Bose–Hubbard model on the two-sublattice bcc lattice at filling 3/4

Each site of the infinite two-sublattice bcc lattice (A sites at the corners of cubes and B sites at their centres) holds any number of bosons, n = b†b. An A site (1/2 of all) has 8 neighbours, and a B site has 8 neighbours.
H = −Σ_⟨ij⟩ K_ij + Σ u_i, with K_ij = b_i†b_j + h.c. and u = 5n(n − 1), to which B sites add 2n.
Bound e, the lowest energy per site at mean density ⟨n⟩ = 3/4.

Bounds and percentage ranges are rounded outwards (lower ends down, upper ends up). Gaps and other percentages come from the printed numbers.

Anderson's bound writes H as a sum of overlapping cluster Hamiltonians h, each at least its lowest level. A chemical potential handles the density: replacing u by v = u + 2.77n shifts e by 2.0775. Each h conserves N = Σ n, so small N can be diagonalized (levels at or near the minimum are rounded down, to certified floors). For the tail of large N, h is bounded by a sum of one-site floors, since ±K_ij ≤ n_i + n_j.
A bond, from A to B, has h = −K₁₂ + (1/8)v₁ + (1/8)v₂. On |0, 2⟩, |1, 1⟩, |2, 0⟩ it is [2.4425, −√2, 0; −√2, 0.9425, −√2; 0, −√2, 1.9425]. For N = 0…2 the lowest levels are 0, −0.5366, −0.536. For whole n the floor is 0.625n² − 1.27875n ≥ 0.6n − 1.2575 on A and 0.625n² − 1.02875n ≥ 0.6n − 1.00375 on B, so h ≥ 0.6N − 2.26125, which is at least −0.4613 from N = 3 on. So e ≥ −2.0775 + 4 × (−0.5366) ≥ −4.224.

For the star of bonds around an A site, let h be 0.39u + 0.55n at the centre, plus the mean of 0.31u + 0.7n − 2.8K over its 8 neighbours. For N = 0…9 the lowest levels are 0, −0.651, −1.021, −1.275, −1.45, −1.561, −1.6148, −1.6148, −1.563, −1.459, and none is below −1.305 from there to N = 17. For whole n the floor is 1.95n² − 4.2n ≥ 0.6n − 2.85 on the centre and 0.19375n² − 0.37875n ≥ 0.6n − 1.1925 on each of 8 tips, so h ≥ 0.6N − 12.39, which is at least −1.59 from N = 18 on.
For the star of bonds around a B site, let h be 0.69u + 0.95n at the centre, plus the mean of 0.61u + 1.1n − 5.2K over its 8 neighbours. For N = 0…11 the lowest levels are 0, −0.907, −1.573, −2.086, −2.48, −2.769, −2.96, −3.0557, −3.0563, −2.96, −2.767, −2.476, and none is below −2.087 from there to N = 18. For whole n the floor is 3.45n² − 6.32n ≥ 1.02n − 3.89 on the centre and 0.38125n² − 0.89375n ≥ 1.02n − 2.31 on each of 8 tips, so h ≥ 1.02N − 22.37, which is at least −2.99 from N = 19 on.
The stars add up to H with u replaced by u + 1.65n, so e ≥ −1.2375 + 1/2 × (−1.6148) + 1/2 × (−3.0563) ≥ −3.574.

Trial states bound e from above. The best Gutzwiller product of one-site states that was found has probabilities P(0), P(1), … ≈ 0.336, 0.525, 0.129, 0.010, <0.001, … with |⟨b⟩| = 0.85 on A, and 0.423, 0.473, 0.097, 0.007, <0.001, … with |⟨b⟩| = 0.80 on B. From its unrounded amplitudes, on-site energy 2.0708 and hopping −5.4266 give e ≤ −3.355. Products of clusters of 2 sites, holding 1/8 of the bonds, give −3.361. Those of 4 sites, holding 1/4 of the bonds, give −3.366.

In the table, a cluster's bonds first have equal weights within a class, each with its share of its ends. Then each u, n and bond gets its own weight. The chemical potential is optimized for every entry. Sectors up to the listed N are certified one by one, on symmetric states, which hold the lowest level by Perron–Frobenius. Gaps from the reweighted bounds to −3.366 are relative to T = 5.43, the size of the hopping energy in the cluster product.
clusters | sites | N ≤ | states in the largest sector | e ≥ (equal) | e ≥ (reweighted) | gap | seconds
bonds | 2 | 24 | 25 | −4.223 | −4.223 | 16% | 0.09
4-rings | 4, 4, 4 | 7 | 40 | −3.912 | −3.912 | 10% | 0.2
stars | 9, 9 | 21 | 2624 | −3.578 | −3.573 | 3.8% | 4

Once averaged over the lattice's symmetries, a state has the same ⟨n⟩, ⟨u⟩ and ⟨K⟩ throughout each class, and reweighting exploits that. The optimum of the equally weighted stars has these uncertified averages:
part | averages | its best share of the class's u or K
α: 1 A site of degree 8 | ⟨n⟩ = 0.83, ⟨u⟩ = 1.58 | 0.39
β: 8 B sites of degree 1 | ⟨n⟩ = 0.68, ⟨u⟩ = 2.35 | 0.31
8 bonds α–β | ⟨K⟩ = 1.39 | 0.35
γ: 1 B site of degree 8 | ⟨n⟩ = 0.70, ⟨u⟩ = 2.52 | 0.69
δ: 8 A sites of degree 1 | ⟨n⟩ = 0.79, ⟨u⟩ = 1.28 | 0.61
8 bonds γ–δ | ⟨K⟩ = 1.37 | 0.65
After reweighting, ⟨u⟩ = 1.41 on A sites, ⟨u⟩ = 2.46 on B sites and ⟨K⟩ = 1.38 on bonds. Leaving the weights of n, of u or of the bonds unoptimized gives −3.574, −3.576 or −3.574. With all weights free, also making equivalent sites agree on every P(n) up to n = 4 adds nothing visible. Thus −3.573 ≤ e ≤ −3.366, and the Gutzwiller bound is too high by 0.20% to 4.1% of T.

With the hopping scaled by s, using reweighted stars:
s | e ≥ | Gutzwiller e ≤ | its largest |⟨b⟩|
1/4 | 0.042 | 0.135 | 0.61
1/2 | −0.979 | −0.814 | 0.78
3/4 | −2.226 | −2.031 | 0.83
5/4 | −4.970 | −4.734 | 0.86
3/2 | −6.394 | −6.143 | 0.87
2 | −9.289 | −9.016 | 0.87
As e is concave in s, the true hopping energy at s = 1 is at least (−9.289 + 3.366)/1 = −5.923 and at most (−3.366 + 0.979)/0.5 = −4.774.